# Onsager's bound, improved by the squares of the random-phase approximation: one C–Se σ bond and one Se–H σ bond of methaneselenol

Methaneselenol (CH₄Se, SMILES C[SeH]). Bond lengths in Å: C–Se 1.96; Se–H6 1.45. We keep 4 electrons in 4 localized RHF/def2-SVP orbitals, and freeze the other 40. Filled in the mean field: 1 = σ(Se–H6), 2 = σ(C–Se). Empty: 3 = σ*(C–Se), 4 = σ*(Se–H6). The exchange integrals (pq|pq) listed below are rounded up, to keep the repulsion positive.

H = Σ h_pq E_pq + ½ Σ (pq|rs) (E_pq E_rs − δ_qr E_ps), where E_pq = a†_p↑ a_q↑ + a†_p↓ a_q↓. It is defined by these rounded integrals, in units of 10 millihartree, with h_pq = h_qp and (pq|rs) = (qp|rs) = (rs|pq). Any others are zero.
h11 = −188, h22 = −182, h33 = −116, h44 = −117, h12 = −12, h13 = 5, h14 = −2, h23 = 6, h24 = −5, h34 = 2
(11|11) = 60, (11|22) = 32, (11|33) = 31, (11|44) = 51, (22|22) = 56, (22|33) = 48, (22|44) = 32, (33|33) = 46, (33|44) = 31, (44|44) = 49
(12|12) = 2, (13|13) = 2, (14|14) = 13, (23|23) = 13, (24|24) = 2, (34|34) = 2
(11|12) = 1, (11|13) = −1, (11|14) = −6, (11|23) = −6, (11|24) = 2, (11|34) = −1, (22|12) = 2, (22|13) = −2, (22|14) = 5, (22|23) = 5, (22|24) = 1, (22|34) = −2, (33|12) = 1, (33|13) = −2, (33|14) = 5, (33|23) = 6, (33|34) = −1, (44|14) = −6, (44|23) = −6, (44|24) = 2, (44|34) = −1
(12|13) = −1, (12|14) = 1, (12|24) = 1, (12|34) = −1, (13|24) = −1, (13|34) = 1, (14|23) = −2, (14|24) = −1, (14|34) = 1, (23|24) = −1, (23|34) = −1, (24|34) = −1

Proved bounds are rounded outwards, the gaps between them come from the printed numbers, and a number after “at most” is rounded up. Means, estimates and other approximate numbers below are rounded one at a time, so a list of them can miss its exact total in the last digit, and one that shows as zero may just be small. The bounds and gains that are used to compare choices come from unrounded coefficients, so a proof with rounded ones can differ from them. Choices that are combined are tuned again together, so their gains do not simply add.

The aim is to bound the lowest energy E of 4 electrons from below, by writing H as nonnegative operators plus a one-electron operator. Write E12 for E_pq with p = 1 and q = 2, n1 = E11, T12 = E12 + E21 and |A|² = A†A.

## The repulsion as a sum of squares

Measure the densities from their mean-field values: δn1 = n1 − 2, δn2 = n2 − 2, δn3 = n3 and δn4 = n4. Let X_pq be δn_p for p = q and T_pq for p < q, and W = ½ Σ (pq|rs) X_pq X_rs, summed over p ≤ q and r ≤ s. Then H − W = Σ h_pq E_pq + J − S. Here J is the mean field's Hartree potential less its Hartree energy, and S = ½ Σ (pr|rq) E_pq is the self-interaction:
J = −360 + 184 n1 + 176 n2 + 158 n3 + 166 n4 + 6 T12 − 6 T13 − 2 T14 − 2 T23 + 6 T24 − 6 T34
S = 38.5 n1 + 36.5 n2 + 31.5 n3 + 33 n4 + T12 − T13 − 5 T14 + 4.5 T23 + 1.5 T24 − 1.5 T34

Completing the square in each X in turn (a Cholesky factorization) writes W as a sum of squares of Hermitian operators, whose weights are all positive: δn1 30, δn2 19, δn3 2.3, δn4 2.5, T12 0.83, T13 0.65, T14 4.1, T23 1.1, T24 0.34, T34 0.24. Dropping W, as Onsager did, leaves
H ≥ −360 − 42.5 n1 − 42.5 n2 + 10.5 n3 + 16 n4 − 7 T12 + T14 − 0.5 T23 − 0.5 T24 − 2.5 T34
A one-electron operator is least when the lowest eigenvectors of its matrix are filled with two electrons each. Its eigenvalues, rounded down, are −49.51, −35.53, 9.54 and 16.98, so E ≥ −360 − 2·49.51 − 2·35.53 = −530.08. Here and below, weights and slacks are shown rounded, but the weights' signs and the bounds on the eigenvalues were checked in exact arithmetic.

## A trial state

H is small enough to diagonalize numerically, so we use the ground state and its energy to choose a short trial state, allowing up to seven configurations and 26 determinants in all. For an upper bound, mix these configurations, where |↑↓02⟩ means a†_1↑ a†_2↓ a†_4↑ a†_4↓ acting on the vacuum, and so on:
φ1 = |2200⟩
φ2 = |2020⟩
φ3 = |0202⟩
φ4 = |↑↓↑↓⟩ − |↑↓↓↑⟩ − |↓↑↑↓⟩ + |↓↑↓↑⟩
φ5 = |↑↓02⟩ − |↓↑02⟩
φ6 = |0022⟩
φ7 = |2↑0↓⟩ − |2↓0↑⟩
The determinant |2200⟩ has the energy −2·188 − 2·182 + 60 + 56 + 4·32 − 2·2 = −500. By the Slater–Condon rules, the lower triangle of ⟨φi|H + 500|φj⟩ is
φ1: 0
φ2: 13, 118
φ3: 13, 0, 131
φ4: 6, 0, 0, 444
φ5: 2, 0, −18, −6, 260
φ6: 0, 13, 13, 6, 0, 249
φ7: −2, −2, −2, −6, 22, 0, 140
Take ψ = 100 φ1 − 11 φ2 − 10 φ3 − φ4 − 2 φ5 + φ6 + φ7. Then ⟨ψ|H + 500|ψ⟩ = −29043 and ⟨ψ|ψ⟩ = 10236, so E ≤ −500 − 29043/10236 ≤ −502.83.

## Where the slack is

Dropping W treats every X as if it could stay at zero. But in |2200⟩ a transition density T_ia, from an orbital i to an emptier orbital a, has ⟨T_ia²⟩ = n_i − n_a, so the loss should be near ½ Σ (n_i − n_a)(ia|ia) = 2 + 13 + 13 + 2 = 30. The bounds are in fact about 27.25 apart, of which ⟨W⟩ in ψ is 24.68, and 2.57 is the one-electron operator's mean in ψ above its minimum.

## Squares that nearly vanish on the ground state

The de-excitation E_ia gives zero on the mean-field state, so a square built around it wastes little. With a little T_ia added, w E_ia + c T_ia = (w + c) E_ia + c E_ai has the form of an annihilation operator of the random-phase approximation. For any C = Σ c_pq X_pq and w > 0,
|w E_ia + C|²/w = w E_ai E_ia + ½ (T_ia C + C T_ia) + C²/w + ½ [E_ai − E_ia, C].
The two middle terms come out of W. The commutator is a one-electron operator, by [E_pq, E_rs] = δ_qr E_ps − δ_ps E_rq. The first term has to be paid for by the gap between the two orbitals' levels, which are the coefficients of n_i and n_a in the bound on H above. The operator E_ai E_ia is at most 2, and vanishes if a is empty or i is full, so for any split w = u + v with u, v ≥ 0,
2u (2 − n_i) + 2v n_a − w E_ai E_ia ≥ 0.
Subtracting this from H raises level i by 2u and lowers level a by 2v. For an estimate take C = c T_ia alone. It uses up the term ½ K T_ia² of W, where K = (ia|ia), when c + c²/w = K/2, and its commutator c (n_a − n_i) then gains c for each electron that i has more than a. The levels meet when 2w + 2c reaches their gap Δ, which gives c = KΔ/(2K + 2Δ).

| excitation i → a | K | Δ | c | w | estimated gain |
| --- | --- | --- | --- | --- | --- |
| 1 → 3 | 2 | 53 | 0.96 | 25.5 | 1.9 |
| 1 → 4 | 13 | 58.5 | 5.32 | 23.9 | 10.6 |
| 2 → 3 | 13 | 53 | 5.2 | 21.3 | 10.4 |
| 2 → 4 | 2 | 58.5 | 0.97 | 28.3 | 1.9 |

Excitations that share an orbital have to share its distance from the Fermi level, so begin with the best set that share none, leaving out any that gains under a tenth as much as the largest. That is 1 → 4 and 2 → 3, for an estimated gain of 21.0. Once T_ia² is used up, W can stay positive only if its other terms with T_ia go too. So each further X_pq enters C with about (ia|pq)/(1 + 2c/w), less whatever any other squares already take of that coupling. Since all the levels have to fit around one Fermi level, we take w and its split into u and v from a numerical optimization of every coefficient, and then tune them to suit this rule for C.

For 1 → 4 take u = 8 and v = 7.6:
32 − 16 n1 + 15.2 n4 − 15.6 E41E14 ≥ 0
|15.6 E14 + C14|²/15.6 ≥ 0, with C14 = 4.9 T14 − 3.9 δn1 + 3.2 δn2 + 3.3 δn3 − 3.9 δn4 + 0.6 T12 − 0.61 T23 − 0.6 T24 + 0.6 T34
½ [E41 − E14, C14] = −4.9 n1 + 4.9 n4 + 0.3 T12 − 0.3 T13 + 0.3 T24

For 2 → 3 take u = 7.9 and v = 8.1:
31.6 − 15.8 n2 + 16.2 n3 − 16 E32E23 ≥ 0
|16 E23 + C23|²/16 ≥ 0, with C23 = 4.93 T23 − 3.9 δn1 + 3.2 δn2 + 3.9 δn3 − 3.9 δn4 − 0.62 T14 − 0.6 T24 − 0.6 T34
½ [E32 − E23, C23] = −4.93 n2 + 4.93 n3 − 0.35 T23 + 0.3 T24 − 0.3 T34

Subtract all these nonnegative operators from H. An exact Cholesky factorization confirms that what remains of W is still a sum of squares. Its terms in the T_ia² are roughly
1.0 T13² + 0.037 T14² + 0.027 T23² + 0.95 T24²
Dropping it leaves
H ≥ −423.6 − 21.6 n1 − 21.77 n2 − 10.63 n3 − 4.1 n4 − 7.3 T12 + 0.3 T13 + T14 − 0.15 T23 − 1.1 T24 − 2.2 T34
Its eigenvalues, rounded down, are −28.99, −14.71, −11.15 and −3.27, so E ≥ −423.6 − 2·28.99 − 2·14.71 = −511.

The lower bound is at most 8.17 below the upper bound. Evaluating each nonnegative part in ψ shows where that slack lies.

| part | slack |
| --- | --- |
| the bound on E41E14 | 0.34 |
| the square for 1 → 4 | 1.04 |
| the bound on E32E23 | 0.41 |
| the square for 2 → 3 | 0.93 |
| what remains of W | 4.23 |
| the one-electron part | 1.21 |
| rounding of the total and of the rows above | 0.01 |

## What to add next

- A square for another excitation takes its exchange integral out of W, but competes for the same gaps.
- The bound on E_ai E_ia is loose when both electrons have moved from i to a. Squares of pair operators can put that slack to use. A plain square leaves a loss of K − 2c = K²/(K + Δ), which is roughly twice the pair's true correlation energy, so they should win back about half of that.
- Any sum q of the δn is an integer, so q(q + 1) ≥ 0 and q(q − 1) ≥ 0. Subtracting a multiple of the first spends some of W to lower those orbitals' levels, and of the second to raise them, which can leave more room for u and v.
- A leftover term in T_ia lets the one-electron part mix i and a without paying any repulsion. Centring the squares on another density adds that density's potential, which can cancel the term.

With every coefficient optimized numerically, the inequalities used so far would give about −510.78. The table has a selection of candidates. The last column is how much each candidate would add to that, optimized in the same way (computed, not proved).

| candidate | evidence | gain |
| --- | --- | --- |
| a square for 1 → 3 | what remains of W's T13² term is 2.0 in ψ, and level 3 is now 11.0 above level 1 | 1.39 |
| a square for 2 → 4 | what remains of W's T24² term is 1.9 in ψ, and level 4 is now 17.7 above level 2 | 1.40 |
| pair squares for 1 → 4 | ½ K²/(K + Δ) ≈ 1.18 | 1.07 |
| pair squares for 2 → 3 | ½ K²/(K + Δ) ≈ 1.28 | 1.11 |
| a downward shift of levels 1 and 4 | now at −21.6 and −4.1 | 0.00 |
| an upward shift of levels 2 and 3 | now at −21.8 and −10.6 | 0.00 |
| new centres | T24 has the coefficient −1.1, and level 4 is now 17.7 above level 2 | 0.84 |

Go through the best candidates in order of gain, keeping each that still adds enough to those already kept, up to three now and two more in a second and last round. What counts as enough is set afresh in each round, from its best gain and the distance to the upper bound. Take a square for 2 → 4, a square for 1 → 3 and pair squares for 2 → 3, for a bound of about −506.94.

After that the others would add: pair squares for 1 → 4, 1.08; a downward shift of levels 1 and 4, 0.00; an upward shift of levels 2 and 3, 0.00; new centres, 0.42.

Take pair squares for 1 → 4 as well, for a bound of about −505.86.

## The improved proof

Start again from Onsager's form of H, with new weights and with operators D in place of the C. The weights are found as before, and the D follow the same rule as the C. With that rule and the rounding, the proof can fall short of the optimized bound.

With the pair operator P_p = a_p↓ a_p↑, the bound on E_ai E_ia still holds after subtracting 2u |P_i†|² + 2v |P_a|². Put in their place 2u |P_i† + t P_a†|² + 2v |P_a + t P_i|², which nearly vanish if −t is near the amplitude for moving the pair from i to a. Since 2 (P_a†P_i + P_i†P_a) = T_ia² − 2 E_ai E_ia + n_a − n_i, 2|P_i|² ≤ n_i and 2|P_a†|² ≤ 2 − n_a, that gives
2u (2 − n_i) + 2v n_a + ½ s (T_ia² + n_a − n_i) + u t² (2 − n_a) + v t² n_i − w E_ai E_ia ≥ 0,
where s = 2 (u + v) t and w = u + v + s. We round u t² and v t² up.

For 1 → 4 take u = 6.6, v = 5.1 and s = 4.3, so that t ≈ 0.18:
26.86 − 15.17 n1 + 12.12 n4 + 2.15 T14² − 16 E41E14 ≥ 0
|16 E14 + D14|²/16 ≥ 0, with D14 = 3.53 T14 − 4.4 δn1 + 3.7 δn2 + 3.7 δn3 − 4.4 δn4 + 0.7 T12 − 0.01 T13 − 0.67 T23 − 0.63 T24 + 0.6 T34
½ [E41 − E14, D14] = −3.53 n1 + 3.53 n4 + 0.315 T12 − 0.3 T13 + 0.35 T24 − 0.005 T34

For 2 → 3 take u = 6.5, v = 6.7 and s = 4.4, so that t ≈ 0.17:
26.38 − 15.01 n2 + 15.41 n3 + 2.2 T23² − 17.6 E32E23 ≥ 0
|17.6 E23 + D23|²/17.6 ≥ 0, with D23 = 3.54 T23 − 4.5 δn1 + 3.8 δn2 + 4.5 δn3 − 4.5 δn4 + 0.1 T12 − 0.01 T13 − 0.74 T14 − 0.65 T24 − 0.7 T34
½ [E32 − E23, D23] = −3.54 n2 + 3.54 n3 + 0.005 T12 + 0.05 T13 − 0.35 T23 + 0.35 T24 − 0.325 T34

For 2 → 4 take u = 0.5 and v = 1.8:
2 − n2 + 3.6 n4 − 2.3 E42E24 ≥ 0
|2.3 E24 + D24|²/2.3 ≥ 0, with D24 = 0.69 T24 + 0.7 δn1 + 0.8 δn2 + 0.2 δn3 + 0.8 δn4 + 0.6 T12 − 0.3 T13 − 0.09 T14 − 0.09 T23 − 0.5 T34
½ [E42 − E24, D24] = −0.69 n2 + 0.69 n4 + 0.045 T12 + 0.3 T14 + 0.25 T23 − 0.045 T34

For 1 → 3 take u = 1.4 and v = 1.1:
5.6 − 2.8 n1 + 2.2 n3 − 2.5 E31E13 ≥ 0
|2.5 E13 + D13|²/2.5 ≥ 0, with D13 = 0.73 T13 − 0.5 δn1 − 1.1 δn2 − 1.2 δn3 + 0.1 δn4 − 0.5 T12 − 0.33 T24 + 0.5 T34
½ [E31 − E13, D13] = −0.73 n1 + 0.73 n3 + 0.35 T13 − 0.25 T14 − 0.25 T23

Subtract all these nonnegative operators from H. An exact Cholesky factorization confirms that what remains of W is still a sum of squares. Its terms in the T_ia² are roughly
0.018 T13² + 0.0066 T14² + 0.016 T23² + 0.011 T24²
Dropping it leaves
H ≥ −420.84 − 20.27 n1 − 22.26 n2 − 11.38 n3 − 3.94 n4 − 7.365 T12 − 0.1 T13 + 0.95 T14 − 0.15 T23 − 1.2 T24 − 2.125 T34
Its eigenvalues, rounded down, are −28.71, −14.11, −11.87 and −3.18, so E ≥ −420.84 − 2·28.71 − 2·14.11 = −506.48.

The lower bound is at most 3.65 below the upper bound. Evaluating each nonnegative part in ψ shows where that slack lies.

| part | slack |
| --- | --- |
| the bound on E41E14 | 0.22 |
| the square for 1 → 4 | 0.33 |
| the bound on E32E23 | 0.13 |
| the square for 2 → 3 | 0.26 |
| the bound on E42E24 | 0.10 |
| the square for 2 → 4 | 0.49 |
| the bound on E31E13 | 0.11 |
| the square for 1 → 3 | 0.49 |
| what remains of W | 0.42 |
| the one-electron part | 1.10 |

## Result

So −506.48 ≤ E ≤ −502.83 is proved for this Hamiltonian. The window is 3.65 wide (about 37 millihartree), against the 2.83 by which the upper bound lies below the mean-field determinant. Diagonalizing in floating point gives E ≈ −502.94, which isn't part of the proof.

# The same method for one Ga–H σ bond and one unpaired electron of the radical [GaH2]

The radical GaH₂ (SMILES [GaH2]). Bond lengths in Å: Ga–H3 1.84. We keep 3 electrons in 5 localized ROHF/def2-SVP orbitals of the doublet, and freeze the other 30. Filled in the mean field: 1 = σ(Ga–H3). Half filled: 2 = sp(Ga). Empty: 3 = σ*(Ga–H3), 4 = outer σ(Ga–H3), 5 = outer hybrid(Ga) + p(H3). Outer orbitals lie beyond the valence shells. The exchange integrals (pq|pq) listed below are rounded up, to keep the repulsion positive.

H = Σ h_pq E_pq + ½ Σ (pq|rs) (E_pq E_rs − δ_qr E_ps), where E_pq = a†_p↑ a_q↑ + a†_p↓ a_q↓. It is defined by these rounded integrals, in millihartree, with h_pq = h_qp and (pq|rs) = (qp|rs) = (rs|pq). Any others are zero.
h11 = −1194, h22 = −824, h33 = −695, h44 = −469, h55 = −291, h12 = 20, h13 = 36, h14 = 127, h15 = −46, h23 = −93, h24 = 17, h25 = 46, h34 = 57, h35 = −22, h45 = 39
(11|11) = 478, (11|22) = 267, (11|33) = 413, (11|44) = 352, (11|55) = 331, (22|22) = 350, (22|33) = 279, (22|44) = 235, (22|55) = 300, (33|33) = 393, (33|44) = 310, (33|55) = 313, (44|44) = 294, (44|55) = 269, (55|55) = 308
(12|12) = 37, (13|13) = 97, (14|14) = 57, (15|15) = 38, (23|23) = 38, (24|24) = 13, (25|25) = 48, (34|34) = 26, (35|35) = 31, (45|45) = 32
(11|12) = −52, (11|13) = −62, (11|14) = −90, (11|15) = 38, (11|23) = 68, (11|24) = −5, (11|25) = −24, (11|34) = 20, (11|35) = 59, (11|45) = −58, (22|12) = 33, (22|13) = 17, (22|14) = −40, (22|15) = −4, (22|23) = −13, (22|24) = −14, (22|25) = −69, (22|34) = −14, (22|45) = 18, (33|12) = −36, (33|13) = −55, (33|14) = −75, (33|15) = 15, (33|23) = 45, (33|24) = −4, (33|25) = −21, (33|34) = 17, (33|35) = 46, (33|45) = −37, (44|12) = −25, (44|13) = −33, (44|14) = −48, (44|15) = 22, (44|23) = 43, (44|24) = −8, (44|25) = −22, (44|34) = 9, (44|35) = 35, (44|45) = −31, (55|12) = −1, (55|13) = −11, (55|14) = −56, (55|15) = 11, (55|23) = 18, (55|24) = −12, (55|25) = −48, (55|34) = −5, (55|35) = 22, (55|45) = −13
(12|13) = 43, (12|14) = 7, (12|15) = −3, (12|23) = −18, (12|24) = −7, (12|25) = −24, (12|34) = −18, (12|35) = −18, (12|45) = 25, (13|14) = 9, (13|15) = 16, (13|23) = −30, (13|24) = −11, (13|25) = −20, (13|34) = −35, (13|35) = −24, (13|45) = 17, (14|15) = −25, (14|23) = −16, (14|24) = −4, (14|25) = 18, (14|34) = −8, (14|35) = −8, (14|45) = 15, (15|23) = 3, (15|24) = 7, (15|25) = −3, (15|35) = −3, (15|45) = −15, (23|24) = −2, (23|25) = 2, (23|34) = 10, (23|35) = 22, (23|45) = −14, (24|25) = 12, (24|34) = 10, (24|35) = −2, (24|45) = −1, (25|34) = 9, (25|35) = 3, (25|45) = −14, (34|35) = 3, (34|45) = −6, (35|45) = −14

The aim is to bound the lowest energy E of 3 electrons from below, by writing H as nonnegative operators plus a one-electron operator.

## The repulsion as a sum of squares

Measure the densities from their mean-field values: δn1 = n1 − 2, δn2 = n2 − 1, δn3 = n3, δn4 = n4 and δn5 = n5. Then H − W = Σ h_pq E_pq + J − S.
J = −1665 + 1223 n1 + 884 n2 + 1105 n3 + 939 n4 + 962 n5 − 71 T12 − 107 T13 − 220 T14 + 72 T15 + 123 T23 − 24 T24 − 117 T25 + 26 T34 + 118 T35 − 98 T45
S = 353.5 n1 + 243 n2 + 292.5 n3 + 211 n4 + 228.5 n5 − 28 T12 − 73 T13 − 97.5 T14 + 8 T15 + 44 T23 − 9.5 T24 − 49.5 T25 + 9.5 T34 + 40 T35 − 27 T45

Completing the square in each X in turn (a Cholesky factorization) writes W as a sum of squares of Hermitian operators, whose weights are all positive: δn1 239, δn2 100, δn3 12, δn4 13, δn5 6.2, T12 5.3, T13 20, T14 13, T15 6.5, T23 1.6, T24 2.8, T25 3.6, T34 3.7, T35 3.8, T45 2.2. Dropping W, as Onsager did, leaves
H ≥ −1665 − 324.5 n1 − 183 n2 + 117.5 n3 + 259 n4 + 442.5 n5 − 23 T12 + 2 T13 + 4.5 T14 + 18 T15 − 14 T23 + 2.5 T24 − 21.5 T25 + 73.5 T34 + 56 T35 − 32 T45
Its eigenvalues, rounded down, are −328.5, −180.9, 75.4, 290 and 455.2, so E ≥ −1665 − 2·328.5 − 180.9 = −2502.9.

## A trial state

H is small enough to diagonalize numerically, so we use the ground state and its energy to choose a short trial state, allowing up to seven configurations and 26 determinants in all. For an upper bound, mix these configurations, where |2↑000⟩ means a†_1↑ a†_1↓ a†_2↑ acting on the vacuum, and so on:
φ1 = |2↑000⟩
φ2 = |0↑200⟩
φ3 = |02↑00⟩
φ4 = |0↑020⟩
φ5 = |↑0200⟩
φ6 = |0↑0↑↓⟩ − |0↑0↓↑⟩
φ7 = |↑↑00↓⟩ − 2|↑↓00↑⟩ + |↓↑00↑⟩
The determinant |2↑000⟩ has the energy −2·1194 − 824 + 478 + 2·267 − 37 = −2237. By the Slater–Condon rules, the lower triangle of ⟨φi|H + 2237|φj⟩ is
φ1: 0
φ2: 97, 936
φ3: −43, 61, 764
φ4: 57, 26, −10, 1226
φ5: 30, −22, 18, 0, 775
φ6: −50, 6, −7, 40, 0, 2917
φ7: 72, 0, −6, 0, 66, −21, 4983
Take ψ = 100 φ1 − 11 φ2 + 6 φ3 − 4 φ4 − 4 φ5 + 2 φ6 − φ7. Then ⟨ψ|H + 2237|ψ⟩ = −188045 and ⟨ψ|ψ⟩ = 10203, so E ≤ −2237 − 188045/10203 ≤ −2255.4.

## Where the slack is

Dropping W treats every X as if it could stay at zero. But in |2↑000⟩ a transition density T_ia, from an orbital i to an emptier orbital a, has ⟨T_ia²⟩ = n_i − n_a, so the loss should be near ½ Σ (n_i − n_a)(ia|ia) = 0.5·37 + 97 + 57 + 38 + 0.5·38 + 0.5·13 + 0.5·48 = 260. The bounds are in fact about 247.5 apart, of which ⟨W⟩ in ψ is 224.8, and 22.7 is the one-electron operator's mean in ψ above its minimum.

## Squares that nearly vanish on the ground state

| excitation i → a | K | Δ | c | w | estimated gain |
| --- | --- | --- | --- | --- | --- |
| 1 → 2 | 37 | 141.5 | 15 | 56 | 15 |
| 1 → 3 | 97 | 442 | 40 | 181 | 80 |
| 1 → 4 | 57 | 583.5 | 26 | 266 | 52 |
| 1 → 5 | 38 | 767 | 18.1 | 365 | 36 |
| 2 → 3 | 38 | 300.5 | 17 | 133 | 17 |
| 2 → 4 | 13 | 442 | 6 | 215 | 6 |
| 2 → 5 | 48 | 625.5 | 22.3 | 290 | 22 |

Excitations that share an orbital have to share its distance from the Fermi level, so begin with the best set that share none, leaving out any that gains under a tenth as much as the largest. That is 1 → 3 and 2 → 5, for an estimated gain of 102. Once T_ia² is used up, W can stay positive only if its other terms with T_ia go too. So each further X_pq enters C with about (ia|pq)/(1 + 2c/w), less whatever any other squares already take of that coupling.

For 1 → 3 take u = 9 and v = 74:
36 − 18 n1 + 148 n3 − 83 E31E13 ≥ 0
|83 E13 + C13|²/83 ≥ 0, with C13 = 33.9 T13 − 35 δn1 + 7 δn2 − 31 δn3 − 19 δn4 − 8 δn5 + 23 T12 + 6 T14 + 9 T15 − 16 T23 − 6 T24 − 6.5 T25 − 19 T34 − 13 T35 + 9 T45
½ [E31 − E13, C13] = −33.9 n1 + 33.9 n3 + 8 T12 − 2 T13 + 9.5 T14 + 6.5 T15 + 11.5 T23 + 3 T34 + 4.5 T35

For 2 → 5 take u = 0 and v = 170:
340 n5 − 170 E52E25 ≥ 0
|170 E25 + C25|²/170 ≥ 0, with C25 = 20.7 T25 − 24 δn1 − 54 δn2 − 21 δn3 − 20 δn4 − 39 δn5 − 16 T12 − 6.6 T13 + 15 T14 − T15 + 9 T24 + 5 T34 + T35 − 10 T45
½ [E52 − E25, C25] = −20.7 n2 + 20.7 n5 + 0.5 T12 − 8 T15 − 0.5 T23 + 5 T24 − 7.5 T25 + 4.5 T45

Subtract all these nonnegative operators from H. An exact Cholesky factorization confirms that what remains of W is still a sum of squares. Its terms in the T_ia² are roughly
11 T12² + 0.50 T13² + 27 T14² + 18 T15² + 16 T23² + 5.6 T24² + 0.27 T25²
Dropping it leaves
H ≥ −1701 − 272.6 n1 − 162.3 n2 − 64.4 n3 + 259 n4 + 81.8 n5 − 31.5 T12 + 4 T13 − 5 T14 + 19.5 T15 − 25 T23 − 2.5 T24 − 14 T25 + 70.5 T34 + 51.5 T35 − 36.5 T45
Its eigenvalues, rounded down, are −281.8, −161.4, −93.1, 100.2 and 277.2, so E ≥ −1701 − 2·281.8 − 161.4 = −2426.

The lower bound is at most 170.6 below the upper bound.

| part | slack |
| --- | --- |
| the bound on E31E13 | 2.8 |
| the square for 1 → 3 | 17.9 |
| the bound on E52E25 | 0.2 |
| the square for 2 → 5 | 6.3 |
| what remains of W | 117.2 |
| the one-electron part | 26.1 |
| rounding of the total and of the rows above | 0.1 |

## What to add next

With every coefficient optimized numerically, the inequalities used so far would give about −2423.2. The table has a selection of candidates. The last column is how much each candidate would add to that, optimized in the same way (computed, not proved).

| candidate | evidence | gain |
| --- | --- | --- |
| a square for 1 → 2 | what remains of W's T12² term is 11 in ψ, and level 2 is now 110 above level 1 | 14.9 |
| a square for 1 → 4 | what remains of W's T14² term is 48 in ψ, and level 4 is now 532 above level 1 | 43.0 |
| a square for 1 → 5 | what remains of W's T15² term is 35 in ψ, and level 5 is now 354 above level 1 | 31.1 |
| a square for 2 → 3 | what remains of W's T23² term is 16 in ψ, and level 3 is now 98 above level 2 | 12.9 |
| a square for 2 → 4 | what remains of W's T24² term is 6 in ψ, and level 4 is now 421 above level 2 | 7.4 |
| pair squares for 1 → 3 | ½ K²/(K + Δ) ≈ 8.7 | 7.2 |
| a downward shift of levels 1 and 3 | now at −273 and −64 | 0.0 |
| an upward shift of levels 1 and 3 | now at −273 and −64 | 0.0 |
| a downward shift of level 2 | now at −162 | 0.0 |
| an upward shift of level 2 | now at −162 | 0.0 |
| new centres | T12 has the coefficient −32, and level 2 is now 110 above level 1 | 5.2 |

Take a square for 1 → 4, a square for 1 → 5 and a square for 1 → 2, for a bound of about −2337.7.

After that the others would add: a square for 2 → 3, 9.1; a square for 2 → 4, 5.4; pair squares for 1 → 3, 6.8; a downward shift of levels 1 and 3, 0.0; an upward shift of levels 1 and 3, 0.0; a downward shift of level 2, 0.0; an upward shift of level 2, 0.0; new centres, 9.7.

Take new centres and a square for 2 → 3 as well, for a bound of about −2319.4.

## The improved proof

Start again from Onsager's form of H, with new weights and with operators D in place of the C.

For 1 → 3 take u = 10 and v = 61:
40 − 20 n1 + 122 n3 − 71 E31E13 ≥ 0
|71 E13 + D13|²/71 ≥ 0, with D13 = 32.1 T13 − 28 δn1 + 6 δn2 − 25 δn3 − 15 δn4 − 6 δn5 + 18.2 T12 + 2.3 T14 + 4 T15 − 13 T23 − 6 T24 − 6.9 T25 − 17 T34 − 11 T35 + 7 T45
½ [E31 − E13, D13] = −32.1 n1 + 32.1 n3 + 6.5 T12 − 1.5 T13 + 8.5 T14 + 5.5 T15 + 9.1 T23 + 1.15 T34 + 2 T35

For 2 → 5 take u = 0 and v = 96:
192 n5 − 96 E52E25 ≥ 0
|96 E25 + D25|²/96 ≥ 0, with D25 = 18.4 T25 − 18 δn1 − 44 δn2 − 15 δn3 − 16 δn4 − 31 δn5 − 10.8 T12 − 4.6 T13 + 3.5 T14 − 0.2 T15 + 8 T24 + 4 T34 − 8 T45
½ [E52 − E25, D25] = −18.4 n2 + 18.4 n5 + 0.1 T12 − 5.4 T15 + 4 T24 − 6.5 T25 + 4 T45

For 1 → 4 take u = 0 and v = 137:
274 n4 − 137 E41E14 ≥ 0
|137 E14 + D14|²/137 ≥ 0, with D14 = 23.4 T14 − 60 δn1 − 29 δn2 − 52 δn3 − 31 δn4 − 39 δn5 + 3.9 T12 + 4.3 T13 − 9.9 T15 − 9.9 T23 − 3 T24 + 10.1 T25 − 5 T34 − 5 T35 + 10 T45
½ [E41 − E14, D14] = −23.4 n1 + 23.4 n4 + 1.5 T12 + 2.5 T13 − 14.5 T14 − 5 T15 + 1.95 T24 + 2.15 T34 − 4.95 T45

For 1 → 5 take u = 0 and v = 131:
262 n5 − 131 E51E15 ≥ 0
|131 E15 + D15|²/131 ≥ 0, with D15 = 16 T15 + 25 δn1 − 7 δn2 + 8 δn3 + 15 δn4 + 5 δn5 − 3.1 T12 + 7.3 T13 − 9.5 T14 + 2.1 T23 + 6 T24 − 0.5 T25 + T34 − 2 T35 − 11 T45
½ [E51 − E15, D15] = −16 n1 + 16 n5 + 0.25 T12 + T13 + 5.5 T14 + 10 T15 − 1.55 T25 + 3.65 T35 − 4.75 T45

For 1 → 2 take u = 35 and v = 0:
140 − 70 n1 − 35 E21E12 ≥ 0
|35 E12 + D12|²/35 ≥ 0, with D12 = 9.4 T12 − 21 δn1 + 13 δn2 − 13 δn3 − 10 δn4 − δn5 + 4.5 T13 + 0.5 T14 − 0.4 T15 − 3.9 T23 − 2 T24 − 3.9 T25 − 5 T34 − 7 T35 + 11 T45
½ [E21 − E12, D12] = −9.4 n1 + 9.4 n2 − 17 T12 + 1.95 T13 + T14 + 1.95 T15 + 2.25 T23 + 0.25 T24 − 0.2 T25

For 2 → 3 take u = 0 and v = 20:
40 n3 − 20 E32E23 ≥ 0
|20 E23 + D23|²/20 ≥ 0, with D23 = 10 T23 + 22 δn1 − 6 δn2 + 12 δn3 + 15 δn4 + 5 δn5 − 2.3 T12 − 1.8 T13 − 0.7 T14 + 0.2 T15 − 2 T24 + T34 + 8 T35 − 4 T45
½ [E32 − E23, D23] = −10 n2 + 10 n3 + 0.9 T12 − 1.15 T13 − 9 T23 − 0.5 T24 − 4 T25 − T34

To recentre, replace each X by X − x in the D and in what remains of W, and each E_ia in its square by E_ia − x_ia/2. These squares stay nonnegative, and the commutators don't change. The x are tuned numerically along with the weights, and x_ia tends to have the opposite sign to the leftover coefficient of T_ia:
−0.08 for δn1, −0.04 for δn2, 0.08 for δn3, 0.02 for δn4, 0.02 for δn5, 0.32 for T12, −0.02 for T13, −0.02 for T14, −0.04 for T15, 0.26 for T23, −0.04 for T24, 0.04 for T25, −0.08 for T34, −0.06 for T35, 0.04 for T45
The old squares minus the new ones is linear in the X, and joins the one-electron part. It is Σ (pq|rs) x_pq (X_rs − ½ x_rs) + ½ Σ w x_ia (T_ia − ½ x_ia). That comes to
7.3238 − 7.88 n1 + 5.1 n2 − 4.4 n3 − 2.2 n4 + 0.48 n5 + 14.16 T12 + 6.05 T13 − 0.29 T14 − 5.98 T15 + 4.9 T23 − 3.26 T24 − 3.5 T25 − 4.44 T34 − 1.64 T35 + 6.48 T45

Subtract all these nonnegative operators from H. An exact Cholesky factorization confirms that what remains of W is still a sum of squares. Its terms in the T_ia² are roughly
0.25 T12² + 0.38 T13² + 0.18 T14² + 0.098 T15² + 0.44 T23² + 4.7 T24² + 0.22 T25²
Dropping it leaves
H ≥ −1837.6762 − 161.48 n1 − 158.9 n2 − 91 n3 − 40.6 n4 − 45.42 n5 − 1.09 T12 + 5.25 T13 + 3.71 T14 + 4.97 T15 − 11.45 T23 − 6.46 T24 − 12.75 T25 + 66.76 T34 + 48.71 T35 − 19.82 T45
Its eigenvalues, rounded down, are −162, −161.2, −160.2, −25.2 and 10.9, so E ≥ −1837.6762 − 2·162 − 161.2 = −2322.8762.

The lower bound is at most 67.5 below the upper bound.

| part | slack |
| --- | --- |
| the bound on E31E13 | 2.4 |
| the square for 1 → 3 | 16.1 |
| the bound on E52E25 | 0.1 |
| the square for 2 → 5 | 5.2 |
| the bound on E41E14 | 0.5 |
| the square for 1 → 4 | 6.5 |
| the bound on E51E15 | 0.3 |
| the square for 1 → 5 | 5.7 |
| the bound on E21E12 | 1.9 |
| the square for 1 → 2 | 6.4 |
| the bound on E32E23 | 0.9 |
| the square for 2 → 3 | 6.6 |
| what remains of W | 8.8 |
| the one-electron part | 6.0 |
| rounding of the total and of the rows above | 0.1 |

## Result

So, rounding outwards, −2322.9 ≤ E ≤ −2255.4 is proved for this Hamiltonian. The window is 67.5 millihartree wide, against the 18.4 by which the upper bound lies below the mean-field determinant. Diagonalizing in floating point gives E ≈ −2259.2, which isn't part of the proof.